TM gap above band 3 of a hexagonal photonic crystal of round rods, with plane group p6

Light in the plane of an infinite crystal obeys −∇²E = (2πν)² εE, for the field perpendicular to the plane, where ν is 1 over the vacuum wavelength. The cell is spanned by two unit vectors 120° apart. With centres in fractional coordinates, ε = 16 in discs of radius 0.08 centred at (7/60, 0.45), (1/3, 53/60), (0.45, 1/3), (0.55, 2/3), (2/3, 7/60) and (53/60, 0.55); and ε = 1 elsewhere. Bound max ν₃(k) and min ν₄(k) over the Brillouin zone.

Bounds, including that on |k|, are rounded outwards (lower ones down, upper ones up). So are the percentages that bound gap/midgap, which come from the printed bounds on ν.

Wave vectors are listed in the reciprocal basis, so exp(2πi G·r) is periodic for integers G = (h, j), and |G|² = (4/3)[h² + hj + j²]. The discs fill f = 6×π×0.08²/(√3/2) ≈ 0.1392998 of the cell. So ε has mean 3.089 and Fourier coefficients 15 × f F S, where F = 2J₁(x)/x at x = 2π|G| × radius, and S is the mean of exp(−2πi G·r) over the centres. These are the first few, with each entry calculated from unrounded values:

G | G² | x | F | S | coefficient
(1, 0) | 4/3 | 0.58 | 0.958 | −0.236 | −0.473
(1, 1) | 4 | 1.01 | 0.879 | −0.166 | −0.305
(2, 0) | 16/3 | 1.16 | 0.841 | 0.138 | 0.242
(1, 2) | 28/3 | 1.54 | 0.733 | 0.849 | 1.300
(2, 1) | 28/3 | 1.54 | 0.733 | −0.418 | −0.640
(3, 0) | 12 | 1.74 | 0.666 | −0.059 | −0.081
(2, 2) | 16 | 2.01 | 0.573 | −0.386 | −0.462

Write [g] for a function's matrix in the kept plane waves. Ritz's method, with [ε], gives upper bounds. By Cauchy–Schwarz, multiplication by a positive g is at least the operator that is [1/g]⁻¹ on those waves and 0 on the rest. Apply that to g = c − ε, with a constant c > 16. The omitted waves then decouple and see ε = c. So replacing [ε] by c − [1/g]⁻¹ gives lower bounds, so long as each omitted wave has |k + G|² ≥ cν².

Symmetry and time reversal leave 1/6 of the zone, a triangle with corners Γ = (0, 0), K′ = (2/3, −1/3) and K = (1/3, 1/3). There |k| ≤ 0.6667, so c = (least omitted |G| − 0.6667)²/0.63², rounded down, serves up to ν = 0.63. Where a coarse search puts the edges:

waves | next G² | c | ν₃ at Γ | ν₄ at M = (1/2, 0) | time
13 | 16/3 | 6.79 | ≤ 0.550, no lower bound | ≤ 0.602, no lower bound | 3 ms
43 | 52/3 | 30.8 | [0.470, 0.518] | [0.503, 0.551] | 7 ms
121 | 48 | 98.7 | [0.5025, 0.5072] | [0.5350, 0.5397] | 28 ms
349 | 388/3 | 288 | [0.50575, 0.50670] | [0.53809, 0.53908] | 0.3 s

With 349 waves, the symmetry points and corners have:

k | vacuum ν² | ν₃ | ν₄
Γ | 0, 4/3 (×6) | [0.505, 0.507] | [0.544, 0.546]
M = (1/2, 0) | 1/3 (×2), 1 (×2) | [0.477, 0.479] | [0.538, 0.540]
K′ | 4/9 (×3), 16/9 (×3) | [0.405, 0.406] | [0.589, 0.591]

The quadratic form is convex in k. So on a triangle, the top Ritz value in the centre's three lowest states is greatest at a corner, and bounds ν₃ from above. Five triangles give ν₃ ≤ 0.5361:

corners | its ν there
Γ, (1/3, −1/6), (1/6, 1/6) | 0.5302, 0.5028, 0.5028
(1/6, 1/6), (1/3, −1/6), (1/3, 1/12) | 0.4872, 0.5160, 0.4772
(1/6, 1/6), (1/3, 1/12), K | 0.4757, 0.4772, 0.4114
(1/3, −1/6), (1/2, 0), K | 0.5361, 0.4842, 0.4458
(1/3, −1/6), K′, (1/2, 0) | 0.4777, 0.4120, 0.5016

For ν₄, take the lower-bound form, replace it by its tangent in k at the centre, and add a large penalty, of rank three, on its own three lowest states there. The least eigenvalue is then at most ν₄², and concave in k, so it's least at a corner. Five triangles give ν₄ ≥ 0.5145, as the worst cell keeps the better bound that the same test gave on a larger cell, from which it was cut:

corners | its ν there | bound kept from a larger cell
Γ, (1/3, −1/6), (1/6, 1/6) | 0.5298, 0.5411, 0.5397 | –
(1/6, 1/6), (1/3, −1/6), K | 0.5651, 0.4847, 0.5708 | 0.5145 on Γ, (1/3, −1/6), K
(1/3, −1/6), (1/2, 0), (1/3, 1/12) | 0.5499, 0.5319, 0.5306 | –
(1/3, −1/6), K′, (1/2, 0) | 0.5620, 0.5843, 0.5169 | –
(1/3, 1/12), (1/2, 0), K | 0.5458, 0.5219, 0.5825 | –

Now bisect the worst cell repeatedly, each half keeping its parent's bound if that is better.

triangles | max ν₃ ≤ | min ν₄ ≥ | gap/midgap ≥ | time
1 + 1 | 0.5634 | 0.4971 | not proved | 83 ms
5 + 5 | 0.5361 | 0.5145 | not proved | 0.6 s
20 + 20 | 0.5083 | 0.5306 | 4.2% | 2.4 s
80 + 80 | 0.5067 | 0.5380 | 5.9% | 10 s

So 0.5067 < ν < 0.5380 has no TM mode. Conversely ν₃ ≥ 0.50575 at Γ and ν₄ ≤ 0.53908 at M = (1/2, 0), which encloses both edges and limits the ratio to 6.4%. Before rounding, the cutoff's uncertainty in those two levels makes up nearly all of the enclosures' combined width. Those two Ritz states hold 90% and 85% of their electric energy where ε = 16.

TE modes fill this gap: band 1 runs from 0 at Γ to above 0.54 at K′.

With 151 waves and other sizes:

radius | max ν₃ | min ν₄
0.065 | [0.571, 0.580] | [0.601, 0.610]
0.075 | [0.522, 0.529] | [0.554, 0.561]
0.085 | [0.482, 0.488] | [0.514, 0.521]
0.095 | [0.449, 0.455] | [0.482, 0.488]